Sum-rule bounds on the polarizability of GaI

GaI has a bond of 2.62 Å, with z pointing from Ga to I. Ĥ is the Coulomb Hamiltonian of 8 electrons (48 more are frozen) in 8 orbitals: 11σ² 6π⁴ 12σ² of Hartree–Fock (RHF) in def2-TZVPD (whose core potential replaces a further 28 electrons, not counted in the labels), and the 4 virtual combinations spanning their coupled response to an electric field along z. Its rounded integrals define a finite-basis problem, not the continuum one. Energies are in Eh, with totals counted from E(RHF) = −2219.982 Eh. The Fock levels are 11σ −0.495, 6π −0.362, 12σ −0.329, v₁ 0.090, v₂ 0.091 and v₃ 0.254. Percentages are uncertified weights of vectors in excitations i → a of the RHF determinant (only the largest are listed).

ψ is the lowest of 492 ¹A₁ states (in C₂v). An excited state n, at ω above it, has strength s = |⟨n|Z|ψ⟩|², where Z sums the electrons' coordinates. Bound α_zz = 2Σs/ω in atomic units, from the sums m_k = Σsωᵏ, which are expectation values in ψ, and a sharp floor under ω. Bounds are rounded outwards. Widths are taken from the printed bounds; other table entries, intermediate steps and diagnostics use unrounded values.

Z takes ψ into 491 excited ¹A₁ states, as 62% 12σ → v₁ and 30% 6π → v₂. The lowest (79% 12σ → v₁) has ω ≥ Δ = 0.243. Both ψ and Δ come from an untimed diagonalization, and are then verified. The sums are m₀ = 15.0906, m₁ = 4.50614, m₂ = 1.44198 and m₃ = 0.526097. Putting every ω at Δ gives Unsöld's α_zz ≤ 2m₀/Δ = 30.181/0.243 ≈ 125. The mean is a₁ = m₁/m₀ = 0.29861, so by convexity α_zz ≥ 30.181/0.29861 ≈ 101.0. With the variance b₁² = m₂/m₀ − a₁² ≈ 0.006389, the worst case is a 2×2 matrix with elements a₁, b₁ and a* that has one level at Δ. That needs a* = 0.243 + 0.006389/(0.29861 − 0.243) ≈ 0.3579, so α_zz ≤ 30.181/(0.29861 − 0.006389/0.3579) < 107.6. From m₃ the true element is a₂ ≈ 0.6920, and 30.181/(0.29861 − 0.006389/0.6920) ≈ 104.2 is a lower bound again. In general the sums through m_2k fix k Lanczos steps, and α_zz = 2m₀/(a₁ − b₁²/(a₂ − b₂²/…)). As the derivatives of 1/ω alternate in sign, this is too low when cut off after a_k (Gauss), and too high when closed by the a* that puts a pole at Δ (Radau):
k | a_k | b_k | a* | α_zz ≥ | ≤ | width/middle
1 | 0.2986 | 0.07993 | 0.3579 | 101.0 | 107.6 | 6.3%
2 | 0.6920 | 0.3347 | 0.5782 | 104.2 | 105.7 | 1.4%
3 | 0.9402 | 0.3796 | 0.6412 | 104.99 | 105.29 | 0.29%
4 | 1.170 | 0.5147 | 0.7439 | 105.127 | 105.203 | 0.072%
5 | 1.327 | 0.5975 | 0.8554 | 105.160 | 105.183 | 0.022%

The 5 steps take 0.9 ms. At k = 2, Gauss puts the rounded strengths 14.54 at 0.283 and 0.56 at 0.708, and Radau 7.67 at 0.243, 7.29 at 0.346 and 0.12 at 0.980. The uncertified spectrum's main lines are 4.14 at 0.244 (79% 12σ → v₁), 8.94 at 0.288 (72% 6π → v₂) and 1.72 at 0.419 (57% 12σ → v₃). Radau's pole at Δ gives 60% of its bound, and the real level 32% of α_zz. The upper side has 33% of the unrounded slack. The oscillator strengths sum to 2m₁ = 9.01, against 8 active electrons, and Kirkwood's continuum formula 4m₀²/8 = 113.9 is no lower bound here: it exceeds the upper one.

For comparison, coupled Hartree–Fock with all explicit electrons and all of def2-TZVPD gives α_zz = 103 (uncertified). At a frequency ν < 0.243, 2/ω becomes 1/(ω − ν) + 1/(ω + ν). At k = 5, the ν² coefficient of α_zz lies in [1365.9, 1371.6], and α_zz(ν) in:
ν | k = 1 | k = 2 | k = 5
0.073 | [107.4, 116.6] | [111.6, 113.9] | [113.012, 113.078]
0.15 | [135, 163] | [144.5, 154.3] | [149.71, 150.47]
0.22 | [221, 498] | [261, 422] | [311, 355]

Changing Ga–I from 2.62 Å, with new orbitals:
Ga–I | Δ | m₀ | a₁ | b₁ | α_zz at k = 1 | at k = 5
3.10 Å | 0.206 | 16.03 | 0.2631 | 0.0926 | [121, 135] | [129.571, 129.631]
3.50 Å | 0.163 | 16.54 | 0.2353 | 0.111 | [140, 167] | [159.10, 159.24]
4.20 Å | 0.100 | 17.27 | 0.1915 | 0.136 | [180, 266] | [247.10, 247.72]

So α_zz rises at each step from 2.62 Å to 4.20 Å.